How low can the lattice energy of rigid-ion Gd₂O₂Te be, over all crystal structures?

Ions are modelled as classical hard spheres with central point charges: Gd³⁺ of radius 1 Å, O²⁻ of radius 1.4 Å and Te²⁻ of radius 2.2 Å. Two ions that don't overlap have the energy Z_i Z_j/r, with r in Å, so the unit is e²/(4πε₀ Å), about 14.4 eV. The radii only define a model, which needn't reproduce a real compound. Bound E₀, the infimum of the Ewald energy per formula unit over all periodic arrangements with the composition Gd₂O₂Te, at any density and with any cell.

Bounds are rounded outwards (lower ones down, upper ones up), and the separate crystals' energies up. Gaps come from the printed bounds, as does the final percentage saved, which is rounded up.

Onsager spreads each charge over its ion's surface. By Newton's theorem no pair energy changes, and the total with the self-energies Z²/(2R) is a nonnegative field energy. So E₀ ≥ −(18/1 + 8/1.4 + 4/2.2)/2 ≈ −(18 + 5.7143 + 1.8182)/2 ≥ −12.77. Shells of like sign may overlap, since that only lowers their repulsion. So the cations' shells can grow by δ if the anions' shrink by δ. The best δ solves 18/(1 + δ)² = 8/(1.4 − δ)² + 4/(2.2 − δ)², and δ = 0.4 gives E₀ ≥ −(18/1.4 + 8/1 + 4/1.8)/2 ≈ −(12.8571 + 8 + 2.2222)/2 ≥ −11.54.

The contact distances are Gd–Gd 2, Gd–O 2.4, Gd–Te 3.2, O–O 2.8, O–Te 3.6, Te–Te 4.4, and the radius ratios are 0.71 and 0.45. Each structure type (or its antitype) below has its free parameters tuned within a range and is shrunk until ions touch. Only the nearest shells are listed.
type | O around Gd | Te around Gd | touching, to 0.5% | volume (Å³) | E, at most
La₂O₂S (c/a = 1.57) | 1 at 2.40, 3 at 2.61 | 3 at 3.20, 3 at 5.44 | Gd–O, Gd–Te, O–Te, Te–Te | 116 | −9.317
The first is P-3m1 with a = 4.400 and c/a = 1.568, Gd at (1/3, 2/3, 0.282), O at (1/3, 2/3, 0.63), Te at (0, 0, 0). Separate crystals, (2/3) Gd₂O₃ (corundum type, −10.4278 each) + (1/3) Gd₂Te₃ (corundum type, −7.7239 each), give −9.526, which is lower.
The La₂O₂S type lies 2.223 above the better smearing bound. No shells overlap in it, so all of that is field energy.

More generally, replace each pair energy by a smooth h_ij(r) that is no larger beyond contact. If the matrix of Fourier transforms ĥ_ij(k) is positive semidefinite, the sum of h over all pairs and self-pairs is a sum of squares over k, so E₀ ≥ −[2h_GdGd(0) + 2h_OO(0) + h_TeTe(0)]/2. A semidefinite program takes h_ij as a Gaussian-smoothed pair energy plus a polynomial in r² times a Gaussian, and interval arithmetic verifies it. Its dual is the relaxed optimum, a set of neighbour shells (uncertified, and counted only above 0.02 neighbours) that no crystal need have. Gaps are relative to the best lattice energy found.
method | O touching Gd | Te touching Gd | h_GdGd(0), h_OO(0), h_TeTe(0) | lower bound | gap | seconds (per Gaussian width)
ionic radii | – | – | 9.000, 2.857, 1.818 | −12.77 | 34% | –
shifted radii | – | – | 6.429, 4.000, 2.222 | −11.54 | 21% | –
degree 3 | 7.23 | 3.99 | 6.006, 3.523, 2.241 | −10.65 | 12% | 0.8
degree 7 | 6.42 | 2.52 | 5.308, 3.909, 2.177 | −10.306 | 8.2% | 1.3
degree 15 | 6.36 | 2.23 | 5.2254, 3.9600, 2.1763 | −10.274 | 7.9% | 1.9
degree 23 | 6.36 | 2.23 | 5.2276, 3.9577, 2.1749 | −10.273 | 7.8% | 4.1
So −10.273 ≤ E₀ ≤ −9.526.

nearest shells | relaxed optimum | La₂O₂S type
Gd around Gd | 12.4 at 3.66, 14.6 at 5.71 | 3 at 3.94, 6 at 4.40
O around Gd | 6.36 at 2.40, 6.79 at 4.20 | 1 at 2.40, 3 at 2.61
Te around Gd | 2.23 at 3.20, 1.52 at 5.19 | 3 at 3.20, 3 at 5.44
O around O | 8.58 at 2.80, 16.1 at 4.42 | 3 at 3.11, 6 at 4.40
Te around O | 3.02 at 3.60, 6.03 at 5.29 | 3 at 3.60, 3 at 5.03
Te around Te | 12.1 at 7.44 | 6 at 4.40, 2 at 6.90
Without the hard cores between like charges, the bound falls to −10.334, and the optimum has O–O pairs at 2.66.

So forming Gd₂O₂Te from the separate crystals above can save at most 7.9% of their lattice energy.